Ground-state conditions on ⟨X⟩ for the transverse-field Ising antiferromagnet on the ruby lattice with centred squares, J = (1, 1, 1), h = 6

Spins 1/2 with Pauli matrices X, Y, Z sit on the infinite ruby lattice with centred squares. Its 2D cell has nine sites (A1 to A6, B1 to B3), and A4(0,1) is A4 shifted by (0,1) cells. Each cell's 24 bonds form three symmetry classes:
class 1, J₁ = 1: A1–A3, A1–A5, A2–A4, A2–A6, A3–A5, A4–A6 (making triangles)
class 2, J₂ = 1: A1–A2, A1–A4(0,1), A2–A3(−1,0), A3–A6(0,1), A4–A5(−1,0), A5–A6 (making hexagons)
class 3, J₃ = 1: A1–B1, A1–B2, A2–B1, A2–B3(−1,0), A3–B2, A3–B3, A4–B2(0,−1), A4–B3(−1,0), A5–B1, A5–B3, A6–B1, A6–B2(0,−1) (spokes, making a connected net)
H = Σ J ZᵢZⱼ − h Σ Xᵢ counts each bond once, with h = 6. Bound x(A), the mean of ⟨X⟩ over the A sites, from both sides, for every periodic state that has the least energy per site, e.

Bounds and ranges are rounded outwards (lower ends down, upper ends up). Widths and percentages come from the printed numbers.

Let z₁, z₂, z₃ be the means of ⟨ZZ⟩ over each class and x(A), x(B) those of ⟨X⟩ over each letter's sites. Then e = (2/3)z₁ + (2/3)z₂ + (4/3)z₃ − 4x(A) − 2x(B). A ground state is stationary, ⟨[H, O]⟩ = 0 for any local O. It is also stable, ⟨P†[H, P]⟩ ≥ 0, as no local operator P can lower its energy (Bratteli–Kishimoto–Robinson). Both conditions are linear in the state, so they survive averaging over symmetries.

Call A1 site 0 and its neighbours A3, A5, A2, A4(0,1), B1, B2 sites 1 to 6. Then
  [H, Z₀]/2i = 6Y₀
  [H, Y₀]/2i = −6Z₀ − X₀Z₁ − X₀Z₂ − X₀Z₃ − X₀Z₄ − X₀Z₅ − X₀Z₆
For P = aZ₀ + ibY₀, stability reads a²(6x(A)) + 2ab(6) + b²(6x(A) − 2z₁ − 2z₂ − 2z₃) ≥ 0 for all real a and b. So x(A) > 0 and, since |⟨ZZ⟩| ≤ 1, the determinant gives 6x(A)² + 6x(A) ≥ 6. That alone proves x(A) ≥ 0.618.
Stationarity of Y₀Z₁, with equivalent strings merged, is
  −x(A) + 6⟨Y₀Y₁⟩ − 6z₁ − ⟨X₀Z₁Z₂⟩ − ⟨X₀Z₁Z₃⟩ − ⟨X₀Z₁Z₄⟩ − ⟨X₀Z₁Z₅⟩ − ⟨X₀Z₁Z₆⟩ = 0.

Any state bounds e from above. These repeat a unit along the given cell vectors, perhaps with commuting or disjoint gates on top, so that interval arithmetic can evaluate them on the infinite lattice.
optimized unit | repeated by | e ≤
nine unentangled spins | (1,0) (0,1) | −6 + 10⁻⁶
nine spins with 24 commuting gates exp(−iθSᶻSᶻ), one a bond, in local axes | (1,0) (0,1) | −6.0957
one 16-site and one 11-site cluster | (1,0) (1,−3) | −6.0718
one 16-site and one 11-site cluster joined by five 4-site gates | (1,0) (1,−3) | −6.0947

The matrix ⟨P†Q⟩ over any list of operators is positive semidefinite in every state. A ground state averaged over symmetries keeps its energy, so entries can be equated under translations and 12 point operations, and many vanish or coincide by spin symmetries and time reversal. Optimizing over the remaining entries, or moments, is a semidefinite program, whose dual certificate is verified in interval arithmetic. Lists are centred on A1 and B1, with 1 included, and reach is the sum of an operator's sites' distances from the centre, in bonds. This positivity uses X, Y, Z to reach 3 (108+93); H's own bond strings to reach 4 (36+28); other Pauli strings on bonds to reach 2 (88+64). Stability uses X, Y, Z to reach 1 (21+15); bond strings to reach 1 (54+36). The equations come from those short products O of two listed operators whose commutator needs no new moment. Each row minimizes and maximizes x(A), and also e where no trial energy is assumed.
row | constraints | moments | equations | x(A) | width, of the possible 2 | e | seconds for x(A)
1 | positivity, and e at most the unentangled state's | 1322 | 0 | 0.921 to 1.000 | 4.0% | ≥ −6.0988 | 2
2 | positivity, and e at most the best trial state's | 1322 | 0 | 0.975 to 0.989 | 0.70% | ≥ −6.0988 | 2
3 | positivity and stationarity, with no trial state | 1322 | 37 | −0.971 to 0.984 | 98% | −6.0988 to 6.1356 | 2
4 | row 3, and stability for P on one site | 1322 | 37 | 0.958 to 0.984 | 1.3% | −6.0988 to −6.0022 | 2
5 | row 3, and stability for sums of one-site operators | 1322 | 37 | 0.981 to 0.984 | 0.15% | −6.0988 to −6.0925 | 2
6 | row 5, with bond strings in those sums | 1436 | 70 | 0.982 to 0.984 | 0.10% | −6.0988 to −6.0978 | 3
7 | row 6 without stationarity | 1436 | 0 | 0.981 to 0.984 | 0.15% | −6.0988 to −6.0975 | 3
8 | row 6, and e at most the best trial state's | 1436 | 70 | 0.982 to 0.984 | 0.10% | ≥ −6.0988 | 3
9 | row 8 with longer lists | 3479 | 238 | 0.982 to 0.984 | 0.10% | ≥ −6.0988 | 28

Row 9 takes H's own bond strings to reach 5 (62+52); other Pauli strings on bonds to reach 3 (216+160) for positivity and X, Y, Z to reach 2 (54+45) for stability. The trial energy alone (row 2) leaves a window of 0.014, stability and stationarity alone (row 6) leave 0.002, and together (row 8) they leave 0.002. With no wavefunction at all, the conditions prove e ≤ −6.0978, which beats every trial state here.

The rows' certificates aren't printed. Row 1 gives the best lower bound on e, and row 6 the best upper one. So −6.0988 ≤ e ≤ −6.0978. Diagonalizing 9 sites with periods (1,0) (0,1) gives an uncertified −6.0964, which the upper bound rules out for the infinite lattice.
The result is 0.982 ≤ x(A) ≤ 0.984, from row 6. The unentangled state has 1.000, which is ruled out, and the best trial state has 0.985, which is ruled out. Row 8 also bounds other symmetry-averaged means:
mean | proved range
z₁ | −0.070 to −0.069
z₂ | −0.079 to −0.077
z₃ | −0.068 to −0.066
ZZ on A1–B3 (2 steps apart) | 0.014 to 0.016
ZZ on A1–A6 (2 steps apart) | 0.023 to 0.027
ZZ on A1–B1(0,1) (3 steps apart) | −0.006 to −0.001

At other fields, row 6 needs no trial state to give:
h | x(A) | e | width of e's range, relative to its lower end
2 | 0.767 to 0.899 | −2.2659 to −2.2143 | 2.3%
4 | 0.961 to 0.965 | −4.1422 to −4.1377 | 0.11%
8 | 0.989 to 0.991 | −8.0760 to −8.0756 | 0.0050%
10 | 0.993 to 0.994 | −10.0618 to −10.0616 | 0.0020%
14 | 0.996 to 0.997 | −14.0451 to −14.0448 | 0.0021%